Hydrogen in a lens-shaped cavity and an electric field

Hard paraboloids keep an electron to r + z < 4 and r − z < 12, with H = −½∇² − 1/r + 0.05z, in atomic units. Enclose E, the lowest level with L_z = 1, in the 3D continuum.

Bounds are rounded outwards (lower ones down, upper ones up), as are the least and greatest ratios before they are added. Gaps come from the printed numbers.

The cavity runs from z = −6 to 2, so the free atom gives E ≥ −0.125 − 0.3.

With ξ = r + z, η = r − z and ψ = (x + iy) f(ξ)g(η), r(H − ε)ψ/ψ = α(ξ) + β(η) − 1, where
  αf = −ξf″ − 2f′ + (0.0125ξ² − ½εξ)f,
  βg = −ηg″ − 2g′ + (−0.0125η² − ½εη)g.
For positive f and g that vanish at the wall, min α + min β ≥ 1 proves E ≥ ε, and max α + max β ≤ 1 proves E ≤ ε, since (H − ε)ψ/ψ then has one sign (Barta). Put ξ = 4t in f and η = 12t in g, with derivatives in t from now on. When a quotient's numerator and denominator are expanded in t^j(1 − t)^(n − j), it is a weighted mean of the ratios of their coefficients.

At ε = −0.04:
  αf = −0.25t f″ − 0.5f′ + (0.08t + 0.2t²)f, and a finite α needs f″(1) = −2f′(1),
  f = (1 − t)(16 − 15t + 6t² − t³) = 16 − 31t + 21t² − 7t³ + t⁴,
  α = (15.5 − 14.72t + 7t² − 2.52t³ + 1.12t⁴ − 0.2t⁵)/(16 − 15t + 6t² − t³),
  with ratios 15.5/16 ≈ 0.9688, 62.78/65 ≈ 0.9658, 103.12/106 ≈ 0.9728, 85.16/87 ≈ 0.9789, 35.7/36 ≈ 0.9917, 6.18/6 ≈ 1.0300.
  15βg = −1.25t g″ − 2.5g′ + (3.6t − 27t²)g, and a finite β needs g″(1) = −2g′(1),
  g = (1 − t)(6 + 4t + 7t² − 4t³ − 9t⁵ + 5t⁶) = 6 − 2t + 3t² − 11t³ + 4t⁴ − 9t⁵ + 14t⁶ − 5t⁷,
  β = (5 + 4.1t − 0.1t² − 35.3t³ + 181.6t⁴ − 242t⁵ − 32.4t⁶ + 261t⁷ − 135t⁸)/[15(6 + 4t + 7t² − 4t³ − 9t⁵ + 5t⁶)],
  with ratios 5/90 ≈ 0.0556, 44.1/780 ≈ 0.0565, 168.6/3045 ≈ 0.0554, 330.2/6870 ≈ 0.0481, 497.1/9675 ≈ 0.0514, 552.9/8505 ≈ 0.0650, 202.8/4425 ≈ 0.0458, 88.2/1215 ≈ 0.0726, 6.9/135 ≈ 0.0511.
Since 0.965 + 0.045 > 1, E ≥ −0.04.

At ε = −0.02:
  αf = −0.25t f″ − 0.5f′ + (0.04t + 0.2t²)f,
  f = (1 − t)(19 − 18t + 7t² − t³) = 19 − 37t + 25t² − 8t³ + t⁴,
  α = (18.5 − 18.24t + 8.08t² − 3.32t³ + 1.36t⁴ − 0.2t⁵)/(19 − 18t + 7t² − t³),
  with ratios 18.5/19 ≈ 0.9737, 74.26/77 ≈ 0.9644, 120.12/125 ≈ 0.9610, 96.48/102 ≈ 0.9459, 38.5/42 ≈ 0.9167, 6.18/7 ≈ 0.8829.
  75βg = −6.25t g″ − 12.5g′ + (9t − 135t²)g,
  g = (1 − t)(3 + 3t + 3t² − t³ − 2t⁴ − 3t⁵ + 2t⁶) = 3 − 4t³ − t⁴ − t⁵ + 5t⁶ − 2t⁷,
  β = (27t − 78t² + 47t³ + 198.5t⁴ − 583t⁵ + 243t⁶ + 423t⁷ − 270t⁸)/[75(3 + 3t + 3t² − t³ − 2t⁴ − 3t⁵ + 2t⁶)],
  with ratios 0/225 ≈ 0.0000, 27/2025 ≈ 0.0133, 111/8100 ≈ 0.0137, 146/18600 ≈ 0.0078, 208.5/26475 ≈ 0.0079, 66/23400 ≈ 0.0028, −448/12225 ≈ −0.0366, −90/3375 ≈ −0.0267, 7.5/375 ≈ 0.0200.
Since 0.974 + 0.020 < 1, E ≤ −0.02.

Polynomials fitted to flatten α and β do better, and are checked exactly. Numerical solutions guide the fits and each ε. The ranges are taken at ε ≈ E, and gaps are relative to the free level's binding 1/8.
degree | range of α | range of β | lower | upper | relative gap | seconds
2 | 1.0 | 1.4 | −0.5 | 0.8 | 10 | 0.1
3 | 0.093 | 0.58 | −0.23 | 0.03 | 2.1 | 0.2
4 | 0.0011 | 0.13 | −0.051 | −0.007 | 0.35 | 0.1
6 | 1.0e-4 | 0.011 | −0.0336 | −0.0302 | 0.027 | 0.09
8 | 2.5e-7 | 6.1e-4 | −0.03192 | −0.03172 | 0.0016 | 0.1
11 | 2.2e-11 | 2.5e-6 | −0.03181942 | −0.03181865 | 6.2e-6 | 0.1
15 | 2.8e-15 | 3.6e-10 | −0.03181903364 | −0.03181903352 | 9.6e-10 | 0.2
α and β approach the separation constants 0.9673 and 0.0327 (uncertified).

Varying the limit on r + z:
limit on r + z | lower | upper
2.8 | 0.07840 | 0.07841
3.6 | −0.00387 | −0.00386
4 | −0.03182 | −0.03181
5.6 | −0.09691 | −0.09690